NH⁷⁺ at a bond length of 0.4: finding a lower bound with a short, complete proof

An electron moves around two fixed nuclei on the z axis: A, of charge 7, at z = −0.2, and B, of charge 1, at z = 0.2. Its distances are a from A and b from B. E is the ground-state energy. In atomic units, without the constant Coulomb energy between A and B,
  H = −∇²/2 + V, with V = −7/a − 1/b.
A large variational calculation gives a computed E, which guides the searches but is not used in the proofs. The task is to prove a lower bound without a basis set, and to find an upper bound.

Use the prolate spheroidal coordinates λ = 5(a + b)/2 and μ = 5(a − b)/2, and let p = λ² − μ², so that λ ≥ 1, −1 ≤ μ ≤ 1 and V = 30μ/p − 40λ/p. The lowest state is unique and has no nodes, so it is a function of λ and μ. With Δ = ∇²,
  |∇λ|² = 25(λ² − 1)/p, |∇μ|² = 25(1 − μ²)/p, ∇λ·∇μ = 0, Δλ = 50λ/p, Δμ = −50μ/p.

The local energy of φ = exp(−S) is
  W = Hφ/φ = V + ΔS/2 − |∇S|²/2.
For any state ψ of this form, integration by parts gives ⟨ψ|H − W|ψ⟩ = ∫|∇ψ − ψ∇φ/φ|²/2 ≥ 0, so E ≥ inf W (Barta's inequality). Here S must be finite inside the region. It may have cusps, but no kink across a surface, which would add a delta function to W. To be checked by hand, the proof must be short, so allow at most 15 terms in the numerator of W minus a constant, as one fraction in λ and μ. Limits are for ε → 0⁺. Proved bounds are rounded outwards, the window comes from the printed bounds, and its percentage is rounded up.

A beam search adds simple terms to S one at a time, within that limit, with constants sized from the variational calculation. At each step it keeps up to three forms of S, judged by their gap to the computed E and the length of the numerator, and in all it tries about 60. The steps below retrace the winning form, and show in hindsight that all but the last fall short of the final bound. Each new term is compared with others that are picked afterwards, from those that do clearly worse, or from the best few of those that are too long for the search.

Start with S = αλ + βμ, for which
  W = −25α²(λ² − 1)/(2p) − 25β²(1 − μ²)/(2p) + 5(5α − 8)λ/p + 5(6 − 5β)μ/p.
A search over simple configurations finds a few that bound inf W from above.
  At λ = 1, μ = ε − 1 (at A), εW tends to C₁ = 25α/2 + 25β/2 − 35, which must not be negative.
  At λ = 1, μ = 1 − ε (at B), εW tends to C₂ = 25α/2 − 25β/2 − 5, which must not be negative.
  At λ = 1/ε + 1, μ = 0 (far away, in the midplane), W tends to W₁ = −25α²/2.
So inf W ≤ W₁ + 3C₁/2 + 3C₂/2 = −25α²/2 + 75α/2 − 60 = −255/8 − 25(2α − 3)²/8. Whatever the coefficients, that is at most −31.8.

Some candidates for a term γf, with all the coefficients optimized (computed):
  f | terms in the numerator | best γ | inf W
  μ²/(1 + μ²) | 21 | −0.25 | −28.5
  μ²/λ | 13 | −0.13 | −28.4
  μ² | 7 | −0.088 | −27.6
  λ² | 7 | no gain (meaning under about 1% of what is left to gain)
  ln(3 + λ² − μ²) | 22 | 0.30 | −28.7
  λ/(1 + λ) | 14 | no gain
  ln(2 − μ) | 11 | 0.54 | −27.2
The winning form has f = ln(2 − μ), for which Δf = (50μ/(2 − μ) − 25(1 − μ²)/(2 − μ)²)/p, so that S = αλ + βμ + γ ln(2 − μ) and
  W = −25α²(λ² − 1)/(2p) + 5(5α − 8)λ/p + 5(6 − 5β)μ/p + 25γμ/(p(2 − μ)) − 25γ(1 − μ²)/(2p(2 − μ)²) − 25(1 − μ²)(β − γ/(2 − μ))²/(2p).
A search over simple configurations finds a few that bound inf W from above.
  At λ = 1.5, μ = −0.75 (0.15 from A), W is W₁ = −250α²/27 − 175β²/54 + 700βγ/297 − 1400γ²/3267 + 200α/9 + 100β/9 − 14600γ/3267 − 440/9.
  At λ = 1.25, μ = 2/3 (0.12 from B), W is W₂ = −2025α²/322 − 1000β²/161 + 1500βγ/161 − 1125γ²/322 + 4500α/161 − 2400β/161 + 2475γ/322 − 4320/161.
  At λ = 1.25, μ = −2/3 (0.12 from A), W is W₃ = −2025α²/322 − 1000β²/161 + 750βγ/161 − 1125γ²/1288 + 4500α/161 + 2400β/161 − 8325γ/1288 − 1440/23.
  At λ = 1.25, μ = −1 (on the axis, 0.050 from A), W is W₄ = −25α²/2 + 500α/9 + 400β/9 − 400γ/27 − 1280/9.
So inf W ≤ 71W₁/100 + 3W₂/50 + 11W₃/50 + W₄/100 = −42029α²/4968 − 20071β²/4968 + 155752βγ/47817 − 258343γ²/365904 + 1667α/69 + 5177β/483 − 36035425γ/8415792 − 124414/2415, which is concave. Whatever the coefficients, that is at most −27.152.

Some candidates for a term δf, with all the coefficients optimized (computed):
  f | terms in the numerator | best δ | inf W
  μ² | 13 | 0.014 | −27.134
  ln(2 + μ) | 13 | −0.022 | −27.146
  μ³ | 15 | −0.0027 | −27.139
  ln(λ) | 17 | −0.027 | −27.069
  λ/(2 + λ) | 31 | −0.15 | −27.050
The winning form has f = μ², for which Δf = 50(1 − 3μ²)/p, so that S = αλ + βμ + γ ln(2 − μ) + δμ².
The optimum has α ≈ 1.43, β ≈ 1.63, γ ≈ 0.665 and δ ≈ 0.0137. To leave room to round the coefficients, aim for E ≥ −27.15.

Round the coefficients to fractions one at a time, optimizing the rest again. Repeat with larger denominators, and keep the shortest proof found. With S = 1.432λ + 1.628μ + 0.668 ln(2 − μ) + 0.014μ²,
  p(V + 27.15) = 27.15λ² − 40λ + 30μ − 27.15μ²
  pΔS/2 = 35.8λ + 0.35(1 − μ²) − 40.7μ − 0.7μ² + 16.7μ/(2 − μ) − 8.35(1 − μ²)/(2 − μ)²
  p|∇S|²/2 = 25.6328(λ² − 1) + 12.5(1 − μ²)(1.628 + 0.028μ − 0.668/(2 − μ))²
The variables separate, as p(W + 27.15) = F + G with
  F = 25.6328 − 4.2λ + 1.5172λ²
  G = 0.35(1 − μ²) − 10.7μ − 27.85μ² + 16.7μ/(2 − μ) − 8.35(1 − μ²)/(2 − μ)² − 12.5(1 − μ²)(1.628 + 0.028μ − 0.668/(2 − μ))²
Numerically, F is lowest near λ = 1.38, at 22.7261, and G near μ = −1.00, at −22.7167. As p > 0, it is enough to prove F ≥ 22.72 and G ≥ −22.72.
Clearing the denominators of F,
  N = 2500(F − 22.72) = 7282 − 10500λ + 3793λ²
Put λ = 1 + w, with w ≥ 0. Then
  N = 575 − 2914w + 3793w²
Rounding each coefficient down gives N ≥ 5Q, where
  Q = 115 − 584w + 758w²
    Its terms come closest to cancelling near w = 0.39, so try simple squares, including some that are small there, and choose among them by linear programming:
    = 25(2 − 5w)² + 14(1 − 3w)² + 1 + 7w²
Clearing the denominators of G,
  M = 5000(2 − μ)²(22.72 + G) = 1041 + 142μ − 3182μ² − 3544μ³ + 4342μ⁴ + 5502μ⁵ + 49μ⁶
Put μ = 1 − 2v, with 0 ≤ v ≤ 1. Then
  M = 4350 − 56636v + 271972v² − 558592v³ + 521392v⁴ − 185472v⁵ + 3136v⁶ = 2200(1 − 6v + 5v²)²(1 − v)² + 17(1 − v)(15 − 91v + 80v²)²/2 + 1330v⁴(1 − 4v)²(1 − v) + (1 − v)⁴(689 + 600v + 3600v² + 63738v³)/3 + 47/6 + v/6 + v²/2 + 175v³/6 + 169v⁴/3 + 22v⁵ + 34v⁷
In the final forms, every term is a product of squares and of factors that are nonnegative in the allowed ranges, so W ≥ −27.15 everywhere, and E ≥ −27.15.

For an upper bound, try ψ = P exp(−S), with S = αλ and P a polynomial. With the parameters optimized (computed), a constant polynomial gives −19.208. Add up to three more terms, one at a time, for as long as each closes at least 5% of the gap to the computed E and leaves the working short.
For the first of them, 10 candidates are tried. The best, and a few of those that do clearly worse, would give:
  λ²μ²: −19.315
  λμ²: −19.419
  μ: −25.050
  μ³: −22.535
Keep μ.
The other nine are tried for the next term, and are listed in the same way:
  λ²: −25.050
  λμ: −25.050
  μ³: −25.096
  λ²μ²: −26.006
  μ²: −26.792
Keep μ².
The other eight are tried for the next term, and are listed in the same way:
  λ²μ²: −26.792
  μ³: −26.987
  λμ²: −26.792
Keep μ³.

Take S = 10λ/7 and P = 26 − 34μ + 27μ² − 12μ³. By the variational principle E ≤ ⟨WP² + |∇P|²/2⟩/⟨P²⟩, where ⟨X⟩ is the mean of X with weight exp(−2S). Here
  W = V + ΔS/2 − |∇S|²/2 = 10(125 − 21λ + 147μ − 125λ²)/(49p)
  P² = 676 − 1768μ + 2560μ² − 2460μ³ + 1545μ⁴ − 648μ⁵ + 144μ⁶
  |∇P|²/2 = 50(289 − 918μ + 1052μ² − 54μ³ − 1017μ⁴ + 972μ⁵ − 324μ⁶)/p
The volume element is proportional to λ² − μ², with μ from −1 to 1 and λ from 1 to ∞. Every integrand is then a polynomial times exp(−kλ), and the integrals Aₙ of λⁿ exp(−kλ) obey Aₙ = A₀ + nAₙ₋₁/k.
With the exact means, ⟨P²⟩ ≈ 1639.00 and ⟨WP² + |∇P|²/2⟩ ≈ −44231.3, which proves E ≤ −26.986.

Together, −27.15 ≤ E ≤ −26.986, a window of 0.164. The continuum starts at 0, so the state is bound, and the window is at most 0.61% of its binding energy.